Closed-walk bounds for the Kitaev model on a bond-depleted kagome lattice, K = (3, 1)

Spins 1/2, with their three Pauli matrices Γ, sit on an infinite kagome lattice with 1/3 of its bonds removed. Its 2D cell has nine sites (A1 to A6, B1 to B3), and A5(−1,1) is A5 shifted by (−1,1) cells. Each cell's twelve bonds form two symmetry classes:
class 1, K₁ = 3: A1–B1, A2–B2, A3–B1, A4–B3, A5–B3, A6–B2 (making three-site paths)
class 2, K₂ = 1: A1–A2, A1–A5(−1,1), A2–A4(0,1), A3–A4, A3–A6(−1,0), A5–A6 (making hexagons)
A site uses a different Γ for each of its bonds in H = Σ K ΓᵢΓⱼ. Bound the ground-state energy per site, e, without assuming a flux sector.

Bounds are rounded outwards (lower ones down, upper ones up). Gaps come from the printed bounds.

Kitaev's mapping turns H into free Majorana fermions with conserved bond signs uᵢⱼ = −uⱼᵢ = ±1. For the best signs, e = −⟨|ε|⟩/2, averaged over the eigenvalues ε of Mᵢⱼ = iKuᵢⱼ. Row sums show |ε| ≤ 6. The moments μₙ = ⟨εⁿ⟩ count closed walks, and odd loops cancel against their reverses. Let w₁ be the mean product of iu around these loops, from −1 (π flux) to 1:
w₁: A1–A2–A4(0,1)–A3(0,1)–A6(−1,1)–A5(−1,1), one hexagon a cell
With ΣK² = 11 at A1 and 18 at B1,
  μ₂ = 40/3
  μ₄ = 268
  μ₆ = 17212/3 + (4/3)w₁
  μ₈ = 382748/3 + (320/3)w₁
  μ₁₀ = 2922960 + 5880w₁

Cauchy–Schwarz gives e ≥ −√μ₂/2 ≥ −1.8258. An even polynomial that touches t = |ε| from above at 3/2 and 9/2 uses more:
  124659 + 76140t² − 3312t⁴ + 64t⁶ − 186624t = (2t − 3)²(2t − 9)²(171 + 48t + 4t²) ≥ 0.
Averaging gives 186624⟨|ε|⟩ ≤ 1858297/3 + (256/3)w₁, which is at most 1858553/3, at w₁ = 1. So e ≥ −1858553/1119744 > −1.6599.

For a trial sector, take u = 1 along each bond as listed, but −1 on A1(0,1)–B1(0,1) and A4(0,1)–B3(0,1), repeated by (1,0) and (1,−2). Then w₁ = 1, and this sector has μ₄ = 268 and μ₆ = 17216/3. Hölder's inequality gives e ≤ −√(μ₂³/μ₄)/2 ≤ −1.4869, and polynomials under |ε| of degree 8, 12, 16, 20 and 60 give −1.5365, −1.5673, −1.5866, −1.5898 and −1.6065. An uncertified band sum is −1.6067.

Any even polynomial above |ε| on [0, 6] bounds e from below once every loop is given its worst flux. A linear program picks one of each degree, and Sturm's theorem checks it. The last two columns describe the uncertified optimum, and like the gap they use the loop relations.
degree | loop types | e ≥ | with loop relations | relative gap to −1.6065 | touches at t | w₁
2 | 0 | −1.8258 | −1.8258 | 14% | 3.7 | –
4 | 0 | −1.7489 | −1.7489 | 8.9% | 3.1, 6.0 | –
6 | 1 | −1.6572 | −1.6572 | 3.2% | 1.6, 4.6 | 1
8 | 1 | −1.6401 | −1.6401 | 2.1% | 1.3, 4.5, 6.0 | 1
10 | 1 | −1.6202 | −1.6202 | 0.85% | 0.9, 4.0, 5.0 | 1
12 | 1 | −1.6182 | −1.6182 | 0.73% | 0.9, 3.9, 4.9, 6.0 | 1
14 | 2 | −1.6159 | −1.6159 | 0.59% | 0.8, 3.5, 4.4, 5.1 | 1
16 | 4 | −1.6151 | −1.6151 | 0.54% | 0.8, 3.2, 4.2, 5.0, 6.0 | 1
18 | 6 | −1.6115 | −1.6115 | 0.31% | 0.7, 1.8, 3.9, 4.7, 5.2 | 1
20 | 10 | −1.6101 | −1.6100 | 0.22% | 0.6, 1.6, 3.8, 4.6, 5.1, 6.0 | 1
The 81 loop relations at degree 20 are the linear inequalities that follow when two loops' signs fix that of a third.

The best lower bound is the table's entry for degree 20 with loop relations, from a separate polynomial that isn't printed. So −1.6100 ≤ e ≤ −1.6065. The 0.0035 between the bounds is too wide for this energy argument to fix the sign of w₁.